Rydberg blockade on a 16-site patch of the maple-leaf lattice, at detuning Δ = 1

16 atoms sit on a triangular grid of spacing 1 (dots are empty):
   1   .   .   .   2
 .   3   4   .   .   5
   .   6   7   8   9
10  11  12  13  14   .
  15  16   .   .   .
A radius of 1.3 blockades 26 pairs. No such pair may be doubly excited. In units of half the Rabi frequency, H = −Σ σˣᵢ − Δk on the allowed configurations, where k counts excited atoms and Δ = 1. Bound the lowest energy E₀.

Bounds, including those on Hψ/ψ, ⟨k⟩ and the cliques' levels, are rounded outwards (lower ones down, upper ones up). Widths come from the printed bounds.

Keeping the blockade only inside the cliques {1}, {2,5}, {3,4,6}, {7,12,13}, {8,9,14}, {10}, {11,15,16} enlarges the space, which can only lower the energy. Each clique is then a superatom whose drive grows as √size, with lowest level −(1 + √(1 + 4×3))/2 > −2.303, −(1 + √(1 + 4×2))/2 = −2 and −(1 + √(1 + 4×1))/2 > −1.619, so E₀ ≥ −4×2.303 − 2 − 2×1.619 = −14.45.

Off-diagonal elements are ≤ 0, so E₀ ≥ min Hψ/ψ for any ψ > 0 (Barta). The N(k) configurations with k excitations leave at most F(k) atoms free to be excited. Take ψ = 0.89ᵏ. Then Hψ/ψ (last column) is lowest for an excited set that leaves the most free:
k | N | such a set | its free atoms | F | −k/0.89 − k − 0.89F ≥
0 | 1 | {} | {1…16} | 16 | −14.24
1 | 16 | {1} | {2,4…16} | 14 | −14.59
2 | 94 | {1,2} | {4,6…16} | 12 | −14.93
3 | 257 | {1,2,4} | {8…16} | 9 | −14.39
4 | 338 | {1,2,10,16} | {4,6,7,8,9,13,14} | 7 | −14.73
5 | 198 | {1,2,4,9,13} | {10,11,15,16} | 4 | −14.18
6 | 43 | {1,2,9,10,13,16} | {4,6} | 2 | −14.53
7 | 2 | {1,2,4,9,10,13,16} | {} | 0 | −14.87
So this ψ gives E₀ ≥ −14.93. From above, ψ = 0.9ᵏ weights the rows by N×0.81ᵏ ≈ 1, 13.0, 61.7, 137, 145, 69.0, 12.1, 0.458. The unrounded weights give ⟨k⟩ ≥ 3.526, so E₀ ≤ −(1 + 2/0.9)⟨k⟩ ≤ −11.36.

Now let ψ be any function of k. Barta gives E₀ ≥ −14.49 if every ratio r(k) = ψ(k+1)/ψ(k) has F(k)r(k) ≤ 14.49 − k − k/r(k−1). Rounding each down:
  r(0) = 14.49/16 → 0.9056
  r(1) = (14.49 − 1 − 1/0.9056)/14 → 0.8846
  r(2) = (14.49 − 2 − 2/0.8846)/12 → 0.8524
  r(3) = (14.49 − 3 − 3/0.8524)/9 → 0.8856
  r(4) = (14.49 − 4 − 4/0.8856)/7 → 0.8533
  r(5) = (14.49 − 5 − 5/0.8533)/4 → 0.9075
  r(6) = (14.49 − 6 − 6/0.9075)/2 → 0.9392
and finally 14.49 − 7 − 7/0.9392 ≈ 0.037 ≥ 0. This is a tridiagonal eigenproblem with squared off-diagonals (k+1)F(k) = 16, 28, 36, 36, 35, 24, 14. Rayleigh's upper bound replaces F(k) by its mean (k+1)N(k+1)/N(k), giving 16, 2²×94/16 ≈ 23.5, 3²×257/94 ≈ 24.6, 4²×338/257 ≈ 21.0, 5²×198/338 ≈ 14.6, 6²×43/198 ≈ 7.82, 7²×2/43 ≈ 2.28.

Barta's and Rayleigh's bounds, each optimized separately, with parameters counted after symmetry and widths relative to the 5.1106 that driving provably gains below −7:
  ψ(k), from the two tridiagonal eigenvalues (7 parameters): [−14.4884, −11.4171], 60%
  a factor per excited atom (16 parameters, 0.1 s): [−13.5740, −12.0577], 30%
  × a function of k (22 parameters): [−13.1763, −12.0661], 22%
  × a factor per free atom (35 parameters, 0.4 s): [−12.3021, −12.1050], 3.9%
  × pair factors at distance 2 in the blockade graph (55 parameters, 1 s): [−12.2400, −12.1061], 2.6%
  eigenvector (all 949 configurations): [−12.1107, −12.1106]

Elsewhere ψ(k) gives [−3.59, −3.30] at Δ = −4, [−10.59, −8.40] at Δ = 0, [−19.39, −15.86] at Δ = 2 and [−140.70, −140.11] at Δ = 20. For large Δ the ends approach −7Δ − 14/Δ and −7Δ − 2.28/Δ.